A band-filling lower bound for the Hubbard model on the hyperkagome lattice at n = 7/4

Spin-½ electrons move on an infinite three-dimensional lattice with sites A, B, C, D, E and F in each cell. Each cell's bonds, with the far end's cell offset in brackets, are A–B, A–C, A–D, B–C, B–E, C–F, D–B(1,0,0), D–E(1,0,0), E–C(0,1,0), E–F(0,1,0), F–A(0,0,1), F–D(0,0,1). Each site has four bonds.

  H = −Σ_bonds t T_ij + Σ_sites U d_i,

with T_ij = Σ_σ (c†_iσ c_jσ + h.c.), n_i = n_i↑ + n_i↓ and d_i = n_i↑ n_i↓. Here t = 1 and U = 8. There are n = 7/4 electrons per site, or 21/2 per cell, and e is the ground-state energy per site. How well does Pauli's principle for the Hubbard operators bound e?

Bounds are rounded outwards (lower ones down, upper ones up), and a tiny safety margin can shift even round values. Gaps come from the printed numbers.

All sites are equivalent, so a ground state averaged over lattice symmetries and spin rotations has ⟨n_iσ⟩ = 7/8. Split c_σ into ξ_σ = c_σ(1 − n_−σ) and η_σ = c_σ n_−σ. Their mean anticommutators are 1/8 and 7/8, with no cross term. On a site Σ_σ η†η = 2d and ξ†η = 0, so for any μ and λ, H − μN is a quadratic form in (ξ, η). Each level ε of the hopping matrix gives it the block [[ε − μ, ε − λ], [ε − λ, ε − μ + 4]]. Since 0 ≤ A†A ≤ {A, A†} for any sum A of these operators, the matching block of occupations lies between 0 and diag(1/8, 7/8). Its least energy f is the sum of the negative eigenvalues of that diagonal matrix times the form's block. They solve E² − τE + D = 0, with τ the product's trace and D its determinant. With both spins,
  e ≥ 1.75μ + 2 avg f(ε),
where avg is the mean over the levels.

At wave vector k the levels solve ε⁶ − 12ε⁴ + (8 + 2 cos k₁ + 2 cos k₂ + 2 cos k₃ + 2 cos(k₁ + k₂ + k₃))ε³ + (30 − 6 cos k₁ − 6 cos k₂ − 6 cos k₃ − 2 cos(k₁ + k₂) − 2 cos(k₁ + k₃) − 2 cos(k₂ + k₃) − 6 cos(k₁ + k₂ + k₃))ε² − (24 − 8 cos(k₁ + k₂) − 8 cos(k₁ + k₃) − 8 cos(k₂ + k₃))ε − 8 + 8 cos k₁ + 8 cos k₂ + 8 cos k₃ − 8 cos(k₁ + k₂) − 8 cos(k₁ + k₃) − 8 cos(k₂ + k₃) + 8 cos(k₁ + k₂ + k₃) = 0. Let w sum the products of t over the walks of j steps from A to each site. By j:
    1: 1 on F(0,0,−1), B, C, D. Σw² = 4.
    2: 4 on A; 1 on D(−1,0,0), E(0,−1,−1), E(0,−1,0), C(0,0,−1), F(0,0,−1), B, C, D, E, F, B(1,0,0), E(1,0,0). Σw² = 28.
    3: 7 on 4 sites; 4 on A; 2 on 8 sites; 1 on 16 sites. Σw² = 260.
    4: 28 on A; 15 on 4 sites; 11 on 8 sites; 3 on 16 sites; 1 on 32 sites. Σw² = 2828.
    5: 65 on 4 sites; 60 on A; 32 on 8 sites; 16 on 16 sites; 4 on 32 sites; 2 on 10 sites; 1 on 44 sites. Σw² = 33384.
    6: 260 on A; 189 on 4 sites; 129 on 8 sites; 56 on 16 sites; 24 on 4 sites; 23 on 12 sites; 22 on 16 sites; 11 on 8 sites; 10 on A(−1,0,−1), A(1,0,1); 6 on 24 sites; 5 on 20 sites; 2 on 6 sites; 1 on 64 sites. Σw² = 412804.
The moment M_j = avg ε^j is (−1)^j w at the start, and M_2j = Σw². These and longer walks give M_1 = 0, M_2 = 4, M_3 = −4, M_4 = 28, M_5 = −60, M_6 = 260, M_7 = −756 and M_8 = 2828.

A site's |t| add up to 4, so x = ε/4 lies in [−1, 1], and any polynomial p(x) ≤ f there gives a bound. It suffices that p ≤ 0, p ≤ τ and p² − τp + D ≥ 0, which exact root isolation confirms. The mean of x^j is M_j/4^j, shown rounded where it is long.
  μ = 8, λ = 4: τ = ε − 4.5, D = −0.4375ε + 1.75, p = 4x − 4.501, and 14 + 2(−4.501) gives e ≥ 4.9980.
  μ = 6, λ = 2.7: τ = ε − 2.5, D = −0.284375ε + 3297/6400, p = −1.594x⁴ − 1.541x³ + 0.143x² + 4.249x − 2.542, and 10.5 + 2(−2.542 + 0.143 × 0.25 − 1.541 × (−0.0625) − 1.594 × 0.10938) gives e ≥ 5.3314.
  μ = 6, λ = 2.3: τ = ε − 2.5, D = −0.371875ε + 4697/6400, p = −4.191x⁶ − 6.281x⁵ − 0.93x⁴ + 1.821x³ + 0.444x² + 3.872x − 2.534, and 10.5 + 2(−2.534 + 0.444 × 0.25 + 1.821 × (−0.0625) − 0.93 × 0.10938 − 6.281 × (−15/256) − 4.191 × 65/1024) gives e ≥ 5.4269.
For the last, with each entry rounded from its exact value:
ε | τ | D | roots | f | p
−4 | −6.500 | 2.221 | −6.138, −0.362 | −6.500 | −6.623
−3 | −5.500 | 1.850 | −5.140, −0.360 | −5.500 | −5.506
−2 | −4.500 | 1.478 | −4.143, −0.357 | −4.500 | −4.514
−1 | −3.500 | 1.106 | −3.149, −0.351 | −3.500 | −3.501
0 | −2.500 | 0.734 | −2.160, −0.340 | −2.500 | −2.534
1 | −1.500 | 0.362 | −1.198, −0.302 | −1.500 | −1.521
2 | −0.500 | −0.010 | −0.519, 0.019 | −0.519 | −0.579
3 | 0.500 | −0.382 | −0.416, 0.916 | −0.416 | −1.143
4 | 1.500 | −0.754 | −0.397, 1.897 | −0.397 | −7.799

Upper bounds come from trial states. Uncorrelated sites, filled at random so as to minimize just the on-site terms, have energy 6. A Hartree–Fock state (local spins up to 0.12, a net spin of 0.12 per site) gives e ≤ 5.500714. Separate rods holding 19/24 of the bonds, in matrix-product states of bond dimension 50, give e ≤ 5.534366. A gap is the distance from a lower bound to 5.500714, relative to the energy 6 − 5.500714 = 0.499286 gained over the uncorrelated sites.

Higher degrees use longer walks:
highest degree allowed | μ | λ | lower bound | gap | seconds
2 | 8 | 4 | 4.998000 | 101% | 0.2
4 | 6 | 2.7 | 5.331437 | 34% | 0.1
6 | 6 | 2.3 | 5.426931 | 15% | 0.1
8 | 5.99 | 2.16 | 5.459806 | 8.2% | 0.2
12 | 6.01 | 2.11 | 5.475013 | 5.1% | 0.2
16 | 6 | 2.06 | 5.486567 | 2.8% | 0.4
24 | 6 | 2.03 | 5.493374 | 1.5% | 0.8

Bounding the two parts of H separately gives −0.507795 for the free band (at degree 24) and 6 for the on-site term, or 5.492205 together, a gap of 1.7%. With λ = μ, so that no multiple of ξ†η = 0 is added to H − μ Σ c†c, degree 24 gives 3.752528 in place of 5.493374.

Anderson's bound instead spreads one cell of H − μN over equivalent terms of an operator h on the sites A000 D000 B100 E100 C110 F110, numbered from 1, and takes its lowest level over all particle numbers. Sites are named by position, so B100 is site B of cell (1,0,0). The best weights, at μ = 10, round to
  h = −2.051 T_23 − 2.051 T_24 − 2.051 T_34 − 3.898(T_45 + T_46)/2 − 1.949 T_56 + 9 d_1 + 7.975 d_2 + 7.974 d_3 + 7 d_4 + 16.051(d_5 + d_6)/2 − 9 n_1 − 10.025 n_2 − 10.026 n_3 − 11 n_4 − 19.949(n_5 + n_6)/2.
With 0, 1, 2, … electrons the lowest levels are about 0.00, −15.54, −29.76, −40.89, −50.82, −59.82, −65.41, −69.75, −72.000, −72.001, −72.001, −72.001, −72.000. The proved minimum gives e ≥ [−72.000501 + 10 × 10.5]/6 ≥ 5.499916. A separate certificate, not shown, has less rounded coefficients, and its own minimum over all particle numbers gives 5.499999.
Below, U varies, and new upper bounds are from mean-field states.
U | separate parts | degree 24 | cluster | upper bound
2 | 0.992205 | 0.993374 | 0.999999 | 1.000714
4 | 2.492205 | 2.493374 | 2.499999 | 2.500714
8 | 5.492205 | 5.493374 | 5.499999 | 5.500714
16 | 11.492205 | 11.493374 | 11.499999 | 11.500714
32 | 23.492205 | 23.493374 | 23.499999 | 23.500714
The cluster beats the degree-24 bound in every row.

Result: 5.499999 ≤ e ≤ 5.500714, a gap of 0.14%. The lower bound comes from the separate certificate for the cluster.